The one-dimensional soft-Coulomb model of H₄²⁺

Two electrons on a continuous line repel by w(r) = 1/√(r² + 0.5625), in atomic units. Fixed nuclei of charges 1, 1, 1 and 1 at x = −6, −2, 2 and 6 attract each with v(x) = −1/√((x + 6)² + 0.5625) − 1/√((x + 2)² + 0.5625) − 1/√((x − 2)² + 0.5625) − 1/√((x − 6)² + 0.5625). E is the lowest singlet, and E′ the lowest triplet. Nuclear repulsion is not included.

Bounds, including those on v and orbital energies, are rounded outwards (lower ones down, upper ones up). Gaps come from the printed numbers.

Cutting the line at ±12 with Neumann conditions can only lower E, and v ≥ −0.392 outside. With one or two electrons out there, their repulsion dropped and the rest bounded as below, the energy is at least −1.540 − 0.392 = −1.932 or −2 × 0.392 = −0.784. So a lower bound for |x| < 12 holds on the whole line, up to −1.932.

At the nuclei, v(2) = −1/√64.5625 − 1/√16.5625 − 4/3 − 1/√16.5625 = −1.949 and v(6) = −1/√144.5625 − 1/√64.5625 − 1/√16.5625 − 4/3 = −1.787. Inside the cuts, orbitals 1 to 7 have energies of at least −1.540, −1.463, −1.323, −1.302, −0.957, −0.784, −0.629. Dropping w gives E ≥ −2 × 1.540 = −3.080.

A preliminary trial state gives E ≤ −2.78. Bazley's inequality w ≥ P[P(w + c)⁻¹P]⁻¹P − c holds for any projection P and shift c > 0. If P keeps the orbital products with energy under the cutoff −2.78 + c, all others stay at or above −2.78, and a finite matrix gives the bound. For the orbitals (1,1) alone, ⟨w⟩ ≈ 0.562 would become 1/1.794 − 0.15 ≈ 0.407 at c = 0.15. The cutoff −2.63 keeps eight singlets and gives −2.787. The final trial state's main configurations in the first eight orbitals have these uncertified weights.
orbitals | energy | in that matrix's lowest state | in the final trial state
(1,1) | −2 × 1.540 = −3.080 | 0.4602 | 0.4509
(2,2) | −2 × 1.463 = −2.926 | 0.3329 | 0.3277
(1,3) | −1.540 − 1.323 = −2.863 | 0.1897 | 0.1982
(2,4) | −1.463 − 1.302 = −2.765 | 0.0171 | 0.0194
(1,5) | −1.540 − 0.957 = −2.497 | left out | 0.0033
(1,7) | −1.540 − 0.629 = −2.169 | left out | 0.0003
all others | – | 0.0001 | 0.0002

Rayleigh–Ritz with walls at ±12 gives upper bounds, and gaps are relative to w's effect, 0.295.
c | cutoff | Neumann states | lower | upper | gap | time
0.15 | −2.63 | 8 | −2.7864 | −2.7821 | 1.5% | 30 ms
0.7 | −2.08 | 20 | −2.78524 | −2.78501 | 0.078% | 40 ms
1.5 | −1.28 | 52 | −2.785192 | −2.785165 | 0.0092% | 40 ms
3 | 0.22 | 128 | −2.7851851 | −2.7851791 | 0.0020% | 60 ms
So −2.7851851 ≤ E ≤ −2.7851791. Removing one electron leaves H₄³⁺ in [−1.53914, −1.53913], costing 1.2460391 to 1.2460551.

The same method encloses the other state.
state | bound without w (inside the cuts) | main orbitals and weight | lower | upper | minus E
lowest triplet | −3.003 | (1,2), 82% | −2.782743 | −2.782731 | [0.0024361, 0.0024541]

Moving the four nuclei gives:
spacings | nuclear repulsion | that plus E | E′ − E
3, 3, 3 | 3w(3) + 2w(6) + w(9) = 1.4116 | [−1.79991, −1.79990] | [0.01071, 0.01073]
3.5, 3.5, 3.5 | 3w(3.5) + 2w(7) + w(10.5) = 1.2172 | [−1.75349, −1.75348] | [0.00503, 0.00505]
4, 4, 4 | 3w(4) + 2w(8) + w(12) = 1.06923374 | [−1.7159514, −1.7159453] | [0.0024361, 0.0024541]
4.5, 4.5, 4.5 | 3w(4.5) + 2w(9) + w(13.5) = 0.9530 | [−1.68905, −1.68904] | [0.00119, 0.00121]
5.5, 5.5, 5.5 | 3w(5.5) + 2w(11) + w(16.5) = 0.7824 | [−1.66246, −1.66244] | [0.00026, 0.00028]
The total rises at each step outwards.